Li₂He⁷⁺ as an isosceles triangle with an apex of 120°: a lower bound from the local energy, built term by term

An electron moves around these fixed nuclei, with positions (x, y, z) in bohr:
  1: charge 2 at (−0.61, 0, 0)
  2: charge 3 at (0.09, 1.21, 0)
  3: charge 3 at (0.09, −1.21, 0)
E is the ground-state energy. In atomic units, without the constant repulsion between the nuclei, H = −∇²/2 + V, where V is the sum over the nuclei of −(charge)/(distance from the nucleus). Write Δ for ∇².
A variational calculation with many Gaussians gives E ≈ −7.392 (computed). The task is to prove a lower bound without a basis set.

Terms that are alike share a coefficient, and are written as sums:
  Σ is over all the nuclei
  Σ_A is over nucleus 1
  Σ_B is over nuclei 2 and 3
  Σ_K is over the pairs (1, 2) and (1, 3), 1.4 apart
  Σ_L is over the pair (2, 3), 2.4 apart
  Σ_T is over the triple (1, 2, 3)
Inside a sum, a, b and d are the electron's distances from the first, second and third nucleus. So |∇a| = 1 and Δa = 2/a, and c = ∇a·∇b is the cosine of the angle between the directions to the two nuclei. Also r² = x² + y² + z².

The local energy of φ = exp(−S) is
  W = Hφ/φ = V + ΔS/2 − |∇S|²/2.
For any state ψ, integration by parts gives ⟨ψ|H − W|ψ⟩ = ∫|∇ψ − ψ∇φ/φ|²/2 ≥ 0, so E ≥ inf W (Barta's inequality). Here S must be finite inside the region. It may have cusps, but no kink across a surface, which would add a delta function to W. W is concave in the coefficients of S, so optimizing them is a convex problem with one constraint for each configuration, and only a few constraints are active. Adding a multiple of f to S changes W at the rate Δf/2 − ∇S·∇f. It can raise the best bound by at most its coefficient times the sum of these rates, weighted by the active constraints' Lagrange multipliers. Limits are for ε → 0⁺. Where W diverges, the constraint is that its leading coefficient is not negative, and the rates are those of that coefficient. The rates use the printed coefficients. Multipliers and optimized values are only computed. The multipliers add up to 1, apart from those where W diverges, and negligible ones are left out. “Proved” means that W ≥ the bound was verified for all configurations by interval arithmetic on boxes, with 1/r as a coordinate far away, and with each pole bounded through its coefficient. Proved bounds are rounded down, and the gaps and their percentages come from the bounds and E as printed.

Start with S = α Σ_A(a) + β Σ_B(a), a product of orbitals on all the nuclei. W's poles at the nuclei must not be negative, so α ≥ 2 and β ≥ 3. But far away all the ∇a are parallel, so |∇S|² tends to at least 64, and the best bound is only −32. S needs each cusp only near its own nucleus.

Each new term comes from a scan of simple ones, with additive constants sized from the variational calculation. Every candidate in turn is added, with all the coefficients roughly optimized, and one is picked by how close its bound comes to the computed E, with a penalty for a long formula. The other candidates shown are sampled afterwards, favouring those that gain, but leaving out any that beat it or nearly tie. Pairs of the candidates shown are tried too, though some may be skipped. A pair is kept only if it looks clearly better than those tried that include the term picked and have no tiny coefficient. The search also tries dropping a term that it added earlier. These tries are reported only when they are adopted.

Round 1. About 170 candidates are tried for a term γf, including these:
  f = z²/√(0.05 + r²), Δf = −7z²/((0.05 + r²)√(0.05 + r²)) + 3r²z²/((0.05 + r²)²√(0.05 + r²)) + 2/√(0.05 + r²).
  f = Σ_L(ab/(2 + a + b)), Δf = Σ_L(2a/(b(2 + a + b)) + 2b/(a(2 + a + b)) + 2c/(2 + a + b) − 2a(2 + c)/(2 + a + b)² − 2b(2 + c)/(2 + a + b)² + 4ab(1 + c)/(2 + a + b)³).
  f = Σ_L((a − b)²), Δf = Σ_L(12 − 4a/b − 4b/a − 4c).
  f = Σ_B(ln(2 + a)), Δf = Σ_B(2/(a(2 + a)) − 1/(2 + a)²).
  f = Σ_T(1/(a + b + d)).
  f = x/√(0.5 + r²), Δf = 3r²x/((0.5 + r²)²√(0.5 + r²)) − 5x/((0.5 + r²)√(0.5 + r²)).
  f = ln(Σ(exp(−1.5a))), for which, with m for the sum, ∇m = Σ((−1.5 exp(−1.5a))∇a), Δm = Σ((2.25 − 3/a) exp(−1.5a)) and Δf = Δm/m − |∇m|²/m².
With all the coefficients optimized again:
  f | best γ | bound
  z²/√(0.05 + r²) | no gain (meaning under about 1% of what is left to gain)
  Σ_L(ab/(2 + a + b)) | 8.8 | −11.2
  Σ_L((a − b)²) | −0.46 | −11.1
  Σ_B(ln(2 + a)) | 14 | −13.8
  Σ_T(1/(a + b + d)) | −22 | −25.2
  x/√(0.5 + r²) | no gain
  ln(Σ(exp(−1.5a))) | −2.4 | −7.9
Keep ln(Σ(exp(−1.5a))), so that S = α Σ_A(a) + β Σ_B(a) + γ ln(Σ(exp(−1.5a))).
With γ = −2.4, β = 0 and α = −0.2, E ≥ −7.92 is proved, which leaves a gap of 0.53 to the computed E.
At the optimum, the active constraint is:
  (1) (0.022, 1.193, 0.307), 0.31 from nucleus 2: multiplier 1

Round 2. About 170 candidates are tried for a term δf, including these:
  f = y²/(0.5 + r²), Δf = 2/(0.5 + r²) − 14y²/(0.5 + r²)² + 8r²y²/(0.5 + r²)³.
  f = Σ_A(ln(2 + a)), Δf = Σ_A(2/(a(2 + a)) − 1/(2 + a)²).
  f = ln(5 Σ_A(exp(−2.5a)) + Σ_B(exp(−2.5a))).
  f = Σ_T(abd/(a + b + d)³).
  f = ln(2 Σ_A(exp(−2.5a)) + Σ_B(exp(−2.5a))).
  f = Σ_K(a/(0.5 + b)), Δf = Σ_K(2/(a(0.5 + b)) − 2a/(b(0.5 + b)²) − 2c/(0.5 + b)² + 2a/(0.5 + b)³).
  f = Σ_A(ln(0.5 + a)), Δf = Σ_A(2/(a(0.5 + a)) − 1/(0.5 + a)²).
The rates are left out, because not all their weighted sums are reliable.
With all the coefficients optimized again:
  f | best δ | bound
  y²/(0.5 + r²) | −0.45 | −7.76
  Σ_A(ln(2 + a)) | −1.8 | −7.82
  ln(5 Σ_A(exp(−2.5a)) + Σ_B(exp(−2.5a))) | 0.56 | −7.59
  Σ_T(abd/(a + b + d)³) | −2.9 | −7.85
  ln(2 Σ_A(exp(−2.5a)) + Σ_B(exp(−2.5a))) | 1.1 | −7.89
  Σ_K(a/(0.5 + b)) | 0.033 | −7.85
  Σ_A(ln(0.5 + a)) | −0.48 | −7.83
Keep ln(5 Σ_A(exp(−2.5a)) + Σ_B(exp(−2.5a))), so that S = α Σ_A(a) + β Σ_B(a) + γ ln(Σ(exp(−1.5a))) + δ ln(5 Σ_A(exp(−2.5a)) + Σ_B(exp(−2.5a))).
With δ = 0.57, γ = −3.3, β = −0.006 and α = −0.2, E ≥ −7.591 is proved, which leaves a gap of 0.20.
At the optimum, the active constraints are:
  (1) (−0.02, 1.25, 0.25), 0.28 from nucleus 2: multiplier 0.55
  (2) (−0.37, 0, 0.47), 0.53 from nucleus 1: multiplier 0.45

Round 3. About 160 candidates are tried for a term ηf, including these:
  f = Σ_L(ab/(2 + a + b)).
  f = Σ_L((a − b)⁴), Δf = Σ_L(8(a − b)³/a − 8(a − b)³/b + 24(1 − c)(a − b)²).
  f = Σ_K(a/(a + b)), Δf = Σ_K(2/(a(a + b)) − 2(2 + c)/(a + b)² − 2a/(b(a + b)²) + 4a(1 + c)/(a + b)³).
  f = Σ_K(ln(a² + b²)), Δf = Σ_K(12/(a² + b²) − 4a²/(a² + b²)² − 4b²/(a² + b²)² − 8abc/(a² + b²)²).
  f = Σ_K(a/(0.5 + b)).
  f = Σ_K(ln(0.5 + ab)), Δf = Σ_K(2a/(b(0.5 + ab)) + 2b/(a(0.5 + ab)) + 2c/(0.5 + ab) − a²/(0.5 + ab)² − b²/(0.5 + ab)² − 2abc/(0.5 + ab)²).
  f = ln(Σ(1/(2 + a))), for which, with m for the sum, ∇m = Σ((−1/(2 + a)²)∇a), Δm = Σ(2/(2 + a)³ − 2/(a(2 + a)²)) and Δf = Δm/m − |∇m|²/m².
With all the coefficients optimized again:
  f | rates at (1), (2) | weighted sum | best η | bound
  Σ_L(ab/(2 + a + b)) | 0.20, −0.12 | 0.056 | 0.21 | −7.582
  Σ_L((a − b)⁴) | −11, 0 | −6.1 | no gain
  Σ_K(a/(a + b)) | −0.0045, −0.29 | −0.13 | no gain
  Σ_K(ln(a² + b²)) | −0.47, 0.071 | −0.23 | −0.032 | −7.582
  Σ_K(a/(0.5 + b)) | 1.5, 0.069 | 0.86 | 0.020 | −7.574
  Σ_K(ln(0.5 + ab)) | −0.72, −1.2 | −0.94 | −0.062 | −7.539
  ln(Σ(1/(2 + a))) | 0.0043, 0.075 | 0.036 | 1.7 | −7.532
Keep ln(Σ(1/(2 + a))), so that S = α Σ_A(a) + β Σ_B(a) + γ ln(Σ(exp(−1.5a))) + δ ln(5 Σ_A(exp(−2.5a)) + Σ_B(exp(−2.5a))) + η ln(Σ(1/(2 + a))).
With η = 1.6, δ = 0.5, γ = −3.4, β = 0.06 and α = −0.11, E ≥ −7.537 is proved, which leaves a gap of 0.15.

Round 4. About 160 candidates are tried for a term ζf, including these:
  f = Σ_A(ln(0.2 + a)), Δf = Σ_A(2/(a(0.2 + a)) − 1/(0.2 + a)²).
  f = Σ_A(ln(0.05 + a²)), Δf = Σ_A(6/(0.05 + a²) − 4a²/(0.05 + a²)²).
  f = ln(Σ(1/(0.2 + a))), for which, with m for the sum, ∇m = Σ((−1/(0.2 + a)²)∇a), Δm = Σ(2/(0.2 + a)³ − 2/(a(0.2 + a)²)) and Δf = Δm/m − |∇m|²/m².
  f = ln(Σ(1/(2 + a)⁴)), for which, with m for the sum, ∇m = Σ((−4/(2 + a)⁵)∇a), Δm = Σ(20/(2 + a)⁶ − 8/(a(2 + a)⁵)) and Δf = Δm/m − |∇m|²/m².
  f = Σ_A(√(0.5 + a²)), Δf = Σ_A(3/√(0.5 + a²) − a²/((0.5 + a²)√(0.5 + a²))).
With all the coefficients optimized again:
  f | best ζ | bound
  Σ_A(ln(0.2 + a)) | −0.085 | −7.504
  Σ_A(ln(0.05 + a²)) | −0.044 | −7.502
  ln(Σ(1/(0.2 + a))) | no gain
  ln(Σ(1/(2 + a)⁴)) | −0.075 | −7.531
  Σ_A(√(0.5 + a²)) | 0.32 | −7.499
Keep Σ_A(√(0.5 + a²)), so that S = α Σ_A(a) + β Σ_B(a) + γ ln(Σ(exp(−1.5a))) + δ ln(5 Σ_A(exp(−2.5a)) + Σ_B(exp(−2.5a))) + η ln(Σ(1/(2 + a))) + ζ Σ_A(√(0.5 + a²)).
With ζ = 0.3, η = 1.5, δ = 0.55, γ = −3.46, β = 0.054 and α = −0.36, E ≥ −7.501 is proved, which leaves a gap of 0.11.

So far, S = −0.36 Σ_A(a) + 0.054 Σ_B(a) − 3.46 ln(Σ(exp(−1.5a))) + 0.55 ln(5 Σ_A(exp(−2.5a)) + Σ_B(exp(−2.5a))) + 1.5 ln(Σ(1/(2 + a))) + 0.3 Σ_A(√(0.5 + a²))
gives E ≥ −7.501. The gap is 1.5% of the binding energy, −E.

The search went further. Those steps are left out, as each gained little or was not proved, but they did lead to a better bound. The best one proved is E ≥ −7.466, which leaves a gap of 0.074, and comes from
  S = −0.1339 Σ_A(a) + 0.285 Σ_B(a) − 1.832 ln(Σ(exp(−1.5a))) + 0.216 ln(5 Σ_A(exp(−2.5a)) + Σ_B(exp(−2.5a))) + 1.58 ln(Σ(1/(2 + a))) + 0.22 Σ_A(√(0.5 + a²)) − 0.3 ln(0.5 Σ_A(exp(−2.5a)) + Σ_B(exp(−2.5a))) − 0.04 Σ_L((a − b)²) − 0.1 ln(0.1 Σ_A(exp(−2.5a)) + Σ_B(exp(−2.5a))).